The order of the levels of a sum of inverse powers

In the continuum in three dimensions, H = −∇² + V(r) (ħ = 1, mass ½), with V(r) = −4/r + 6/r^(3/2). A level's label starts with its number of radial nodes plus one. In what order do the lowest levels come, and how short a proof does each step have?

Bounds are rounded outwards (lower ones down, upper ones up), and each staircase's heights away from the curve that it bounds, sometimes with an extra margin. Gaps between levels come from the printed numbers.

At a fixed energy ε, w = √r times the radial function obeys w″ = Qw in the variable ln r, with Q = (ℓ + ½)² + r²(V − ε). By Sturm's theorem its zeros count the sector's levels below ε, and raising Q can only remove zeros. So a staircase above Q can prove that one level is below ε, and a staircase below Q that the next is above. The table lists consecutive levels from a validated integration, with the running number of states, not counting spin. It then gives the gap to the next level, between the middles of their intervals and relative to the lower one's binding energy, a separating ε, and the fewest steps found for the two staircases, with at most 60 each and round radii.

level | E between | states | gap | ε | steps
1s | −0.1895 and −0.1894 | 1 | 18% | −0.17 | 8 + 5
1p | −0.1559 and −0.1558 | 4 | 24% | −0.13 | 5 + 4
1d | −0.119207 and −0.119206 | 9 | 0.55% | – | none found
2s | −0.118550 and −0.118549 | 10 | 14% | −0.11 | 17 + 12
2p | −0.1023 and −0.1022 | 13 | 11% | −0.094 | 14 + 10
1f | −0.09083 and −0.09082 | 20 | 8.9% | −0.087 | 13 + 16
2d | −0.082699 and −0.082698 | 25 | 0.66% | – | none found
3s | −0.082157 and −0.082156 | 26 | 11% | −0.078 | 29 + 18
3p | −0.07285 and −0.07284 | 29 | – | – | –

Two of these pairs of staircases are written out below. On a step of height ±k², let a be k times its length in ln r. Then y = w′/w becomes k(y + k tanh a)/(k + y tanh a) for +k², and k(y − k tan a)/(k + y tan a) for −k². A finite first step starts w at y = k, and the last step adds a zero if it's entered with y < −k. A wall is an infinitely high step, which starts w at zero or ends the count. Each row gives the radius where a step ends, its height (proved in interval arithmetic), a, the new y and the zeros so far. The proof itself uses unrounded a and y.

For 2p < −0.094, Q = 2.25 + 6√r − 4r + 0.094r², and a staircase above Q must give at least two zeros:
r | height | a | y | zeros
3.3 | 4.6 | – | 2.145 | 0
4.5 | 1 | 0.3102 | 1.487 | 0
5.6 | −1.1 | 0.2294 | 0.9331 | 0
6.6 | −3 | 0.2846 | 0.3684 | 0
7.7 | −4.6 | 0.3306 | −0.3472 | 0
8.9 | −6.3 | 0.3635 | −1.374 | 0
14.5 | −8 | 1.381 | 10.54 | 1
20.5 | −13 | 1.249 | −0.02603 | 1
23.5 | −10.7 | 0.4468 | −1.599 | 1
26 | −7.6 | 0.2787 | −2.863 | 1
29.5 | −1.3 | 0.1440 | −4.763 | 1
34 | 10 | 0.4489 | −9.380 | 1
47 | 63.1 | 2.572 | 9.146 | 2
∞ | wall | – | – | 2

For 1f > −0.094, Q = 12.25 + 6√r − 4r + 0.094r², and a staircase below Q must give no zeros:
r | height | a | y | zeros
7.3 | 4.27 | – | 2.066 | 0
9.3 | 1.47 | 0.2936 | 1.623 | 0
11 | −0.48 | 0.1163 | 1.211 | 0
12.5 | −1.85 | 0.1739 | 0.8404 | 0
14 | −2.88 | 0.1923 | 0.4650 | 0
22.5 | −3.87 | 0.9334 | −1.661 | 0
25.5 | −1.71 | 0.1637 | −2.375 | 0
29.5 | 1.67 | 0.1883 | −3.245 | 0
36 | 8.64 | 0.5853 | −4.054 | 0
∞ | 26.07 | – | k ≈ 5.106 | 0

For 1f < −0.087, Q = 12.25 + 6√r − 4r + 0.087r², and a staircase above Q must give at least one zero:
r | height | a | y | zeros
6.8 | 14.53 | – | 3.812 | 0
9.2 | 4.72 | 0.6567 | 2.518 | 0
11 | 1.02 | 0.1805 | 1.867 | 0
12.5 | −1.32 | 0.1469 | 1.368 | 0
14.5 | −2.94 | 0.2545 | 0.7637 | 0
16.5 | −4.61 | 0.2774 | 0.1383 | 0
21.5 | −5.69 | 0.6314 | −1.541 | 0
24 | −4.24 | 0.2265 | −2.435 | 0
26.5 | −1.76 | 0.1315 | −3.447 | 0
29.5 | 2.56 | 0.1716 | −5.009 | 0
34 | 11.81 | 0.4879 | −10.15 | 0
47 | 57.57 | 2.457 | 8.401 | 1
∞ | wall | – | – | 1

For 2d > −0.087, Q = 6.25 + 6√r − 4r + 0.087r², and a staircase below Q must give at most one zero:
r | height | a | y | zeros
4.1 | 3.4 | – | 1.844 | 0
5.3 | 1.3 | 0.2927 | 1.485 | 0
6.2 | −0.3 | 0.08591 | 1.166 | 0
7.1 | −1.8 | 0.1819 | 0.7923 | 0
7.9 | −3.1 | 0.1880 | 0.4213 | 0
8.9 | −4.6 | 0.2556 | −0.1324 | 0
10 | −6.1 | 0.2878 | −0.8775 | 0
11.5 | −7.9 | 0.3928 | −2.346 | 0
13 | −9.5 | 0.3779 | −5.114 | 0
24 | −12.2 | 2.141 | 0.09971 | 1
26.5 | −10.3 | 0.3180 | −0.9471 | 1
29 | −7.8 | 0.2518 | −1.825 | 1
32 | −4.3 | 0.2041 | −2.756 | 1
35 | 1.2 | 0.09817 | −3.514 | 1
40 | 8.3 | 0.3847 | −4.446 | 1
∞ | 23.3 | – | k ≈ 4.827 | 1